Checking a proposed bound for the Ising model in a tilted field on a square

Each site has a spin ½ with Pauli matrices X, Y, Z, and a string is a product of these. A bound on the lowest eigenvalue E₀ is claimed by adding the numbered lines. Is the proof sound, and is the claim true?
  (a) H = −4Z₁Z₂ − 4Z₁Z₄ − 4Z₂Z₃ − 4Z₃Z₄ − X₁ − X₂ − X₃ − X₄ − 2Z₁ − 2Z₂ − 2Z₃ − 2Z₄
    (1) −X₁ − 2Z₁ − 4Z₁Z₂ ≥ −√21, as these anticommute
    (2) −X₂ − 4Z₂Z₃ ≥ −√17, as these anticommute
    (3) −2Z₂ ≥ −2
    (4) −X₃ − 4Z₃Z₄ ≥ −√17, as these anticommute
    (5) −2Z₃ ≥ −2
    (6) −X₄ − 4Z₁Z₄ ≥ −√17, as these anticommute
    (7) −2Z₄ ≥ −2
    Claim: E₀ ≥ −6 − 3√17 − √21
  (b) H = −Z₁Z₂ − Z₁Z₄ − Z₂Z₃ − Z₃Z₄ − 2X₁ − 2X₂ − 2X₃ − 2X₄ − Z₁ − Z₂ − Z₃ − Z₄
    (1) −2X₁ − Z₁ ≥ −√5, as these anticommute
    (2) −2X₂ − Z₂ ≥ −√5, as these anticommute
    (3) −Z₁Z₂ ≥ −1
    (4) −2X₃ − Z₃ ≥ −√5, as these anticommute
    (5) −Z₂Z₃ ≥ −1
    (6) −2X₄ − Z₄ ≥ −√5, as these anticommute
    (7) −Z₁Z₄ ≥ −1
    (8) −Z₃Z₄ ≥ −1
    Claim: E₀ ≥ −4 − 4√5
  (c) H = −3Z₁Z₂ − 3Z₁Z₄ − 3Z₂Z₃ − 3Z₃Z₄ − 2X₁ − 2X₂ − 2X₃ − 2X₄ − 2Z₁ − 2Z₂ − 2Z₃ − 2Z₄
    (1) −2X₁ − 2Z₁ − 3Z₁Z₂ ≥ −√17, as these anticommute
    (2) −2X₂ − 3Z₂Z₃ ≥ −√13, as these anticommute
    (3) −2Z₂ ≥ −2
    (4) −2X₃ − 3Z₃Z₄ ≥ −√13, as these anticommute
    (5) −2Z₃ ≥ −2
    (6) −2X₄ − 3Z₁Z₄ ≥ −√13, as these anticommute
    (7) −2Z₄ ≥ −2
    Claim: E₀ ≥ −6 − 3√13 − √17

Proved bounds are rounded outwards (lower ones down, upper ones up). Percentages come from the rounded numbers as printed.

(a) Line by line:
(1) Z₁ and Z₁Z₂ commute, and leave the cross term 2(−2Z₁)(−4Z₁Z₂) = 16Z₂. The square is 21 + 16Z₂, so the minimum is −√37, not −√21.
(2) (−X₂ − 4Z₂Z₃)² = 17, so the minimum is −√17.
(3) (−2Z₂)² = 4, so the minimum is −2.
(4) (−X₃ − 4Z₃Z₄)² = 17, so the minimum is −√17.
(5) (−2Z₃)² = 4, so the minimum is −2.
(6) (−X₄ − 4Z₁Z₄)² = 17, so the minimum is −√17.
(7) (−2Z₄)² = 4, so the minimum is −2.
The left sides add up to H. With line (1) corrected, the argument proves only E₀ ≥ −√37 − √17 − 2 − √17 − 2 − √17 − 2 = −6 − 3√17 − √37 ≥ −24.4521, against the claimed −6 − 3√17 − √21 ≈ −22.9519.

For an upper bound, take the state with Z₁ = Z₂ = Z₃ = Z₄ = 1. Only products of the fixed strings have nonzero means, so ⟨Z₁Z₂⟩ = ⟨Z₁Z₄⟩ = ⟨Z₂Z₃⟩ = ⟨Z₃Z₄⟩ = 1, ⟨X₁⟩ = ⟨X₂⟩ = ⟨X₃⟩ = ⟨X₄⟩ = 0. This gives ⟨H⟩ = −4 − 4 − 4 − 4 − 2 − 2 − 2 − 2 = −24. That is below the claimed bound, so the claim is false.

Hence −24.4521 ≤ E₀ ≤ −24, a gap of 1.9% of the trial energy's depth below the spectrum's mean (at 0). Numerically (uncertified) E₀ ≈ −24.2002, so the lower bound has 56% of the slack.

(b) Line by line:
(1) (−2X₁ − Z₁)² = 5, so the minimum is −√5.
(2) (−2X₂ − Z₂)² = 5, so the minimum is −√5.
(3) (−Z₁Z₂)² = 1, so the minimum is −1.
(4) (−2X₃ − Z₃)² = 5, so the minimum is −√5.
(5) (−Z₂Z₃)² = 1, so the minimum is −1.
(6) (−2X₄ − Z₄)² = 5, so the minimum is −√5.
(7) (−Z₁Z₄)² = 1, so the minimum is −1.
(8) (−Z₃Z₄)² = 1, so the minimum is −1.
The left sides add up to H. So the proof is sound, and E₀ ≥ −4 − 4√5 ≥ −12.9443.

For an upper bound, take these blocks side by side (unnormalized, with Z = 1 on ↑):
  6|↑↑⟩ + 2|↑↓⟩ + 2|↓↑⟩ + |↓↓⟩ on sites 1 and 2, with ⟨X₁⟩ = ⟨X₂⟩ = 28/45, ⟨Z₁⟩ = ⟨Z₂⟩ = 7/9, ⟨Z₁Z₂⟩ = 29/45
  6|↑↑⟩ + 2|↑↓⟩ + 2|↓↑⟩ + |↓↓⟩ on sites 3 and 4, with ⟨X₃⟩ = ⟨X₄⟩ = 28/45, ⟨Z₃⟩ = ⟨Z₄⟩ = 7/9, ⟨Z₃Z₄⟩ = 29/45
A term's mean is the product of its parts' means in the blocks. This gives ⟨H⟩ = −29/45 − (7/9)·(7/9) − (7/9)·(7/9) − 29/45 − 2·(28/45) − 2·(28/45) − 2·(28/45) − 2·(28/45) − 7/9 − 7/9 − 7/9 − 7/9 = −4288/405 ≤ −10.5876.

Hence −12.9443 ≤ E₀ ≤ −10.5876, a gap of 22% of the trial energy's depth below the spectrum's mean (at 0). Numerically E₀ ≈ −10.6217, so the lower bound has 99% of the slack.

(c) Line by line:
(1) Z₁ and Z₁Z₂ commute, and leave the cross term 2(−2Z₁)(−3Z₁Z₂) = 12Z₂. The square is 17 + 12Z₂, so the minimum is −√29, not −√17.
(2) (−2X₂ − 3Z₂Z₃)² = 13, so the minimum is −√13.
(3) (−2Z₂)² = 4, so the minimum is −2.
(4) (−2X₃ − 3Z₃Z₄)² = 13, so the minimum is −√13.
(5) (−2Z₃)² = 4, so the minimum is −2.
(6) (−2X₄ − 3Z₁Z₄)² = 13, so the minimum is −√13.
(7) (−2Z₄)² = 4, so the minimum is −2.
The left sides add up to H. With line (1) corrected, the argument proves only E₀ ≥ −√29 − √13 − 2 − √13 − 2 − √13 − 2 = −6 − 3√13 − √29 ≥ −22.2019, against the claimed −6 − 3√13 − √17 ≈ −20.9398.

For an upper bound, take these blocks side by side:
  7|↑↑⟩ + |↑↓⟩ + |↓↑⟩ on sites 1 and 2, with ⟨X₁⟩ = ⟨X₂⟩ = 14/51, ⟨Z₁⟩ = ⟨Z₂⟩ = 49/51, ⟨Z₁Z₂⟩ = 47/51
  7|↑↑⟩ + |↑↓⟩ + |↓↑⟩ on sites 3 and 4, with ⟨X₃⟩ = ⟨X₄⟩ = 14/51, ⟨Z₃⟩ = ⟨Z₄⟩ = 49/51, ⟨Z₃Z₄⟩ = 47/51
This gives ⟨H⟩ = −3·(47/51) − 3·(49/51)·(49/51) − 3·(49/51)·(49/51) − 3·(47/51) − 2·(14/51) − 2·(14/51) − 2·(14/51) − 2·(14/51) − 2·(49/51) − 2·(49/51) − 2·(49/51) − 2·(49/51) ≤ −20.9504. That is below the claimed bound, so the claim is false.

Hence −22.2019 ≤ E₀ ≤ −20.9504, a gap of 6.0% of the trial energy's depth below the spectrum's mean (at 0). Numerically E₀ ≈ −21.0028, so the lower bound has 96% of the slack.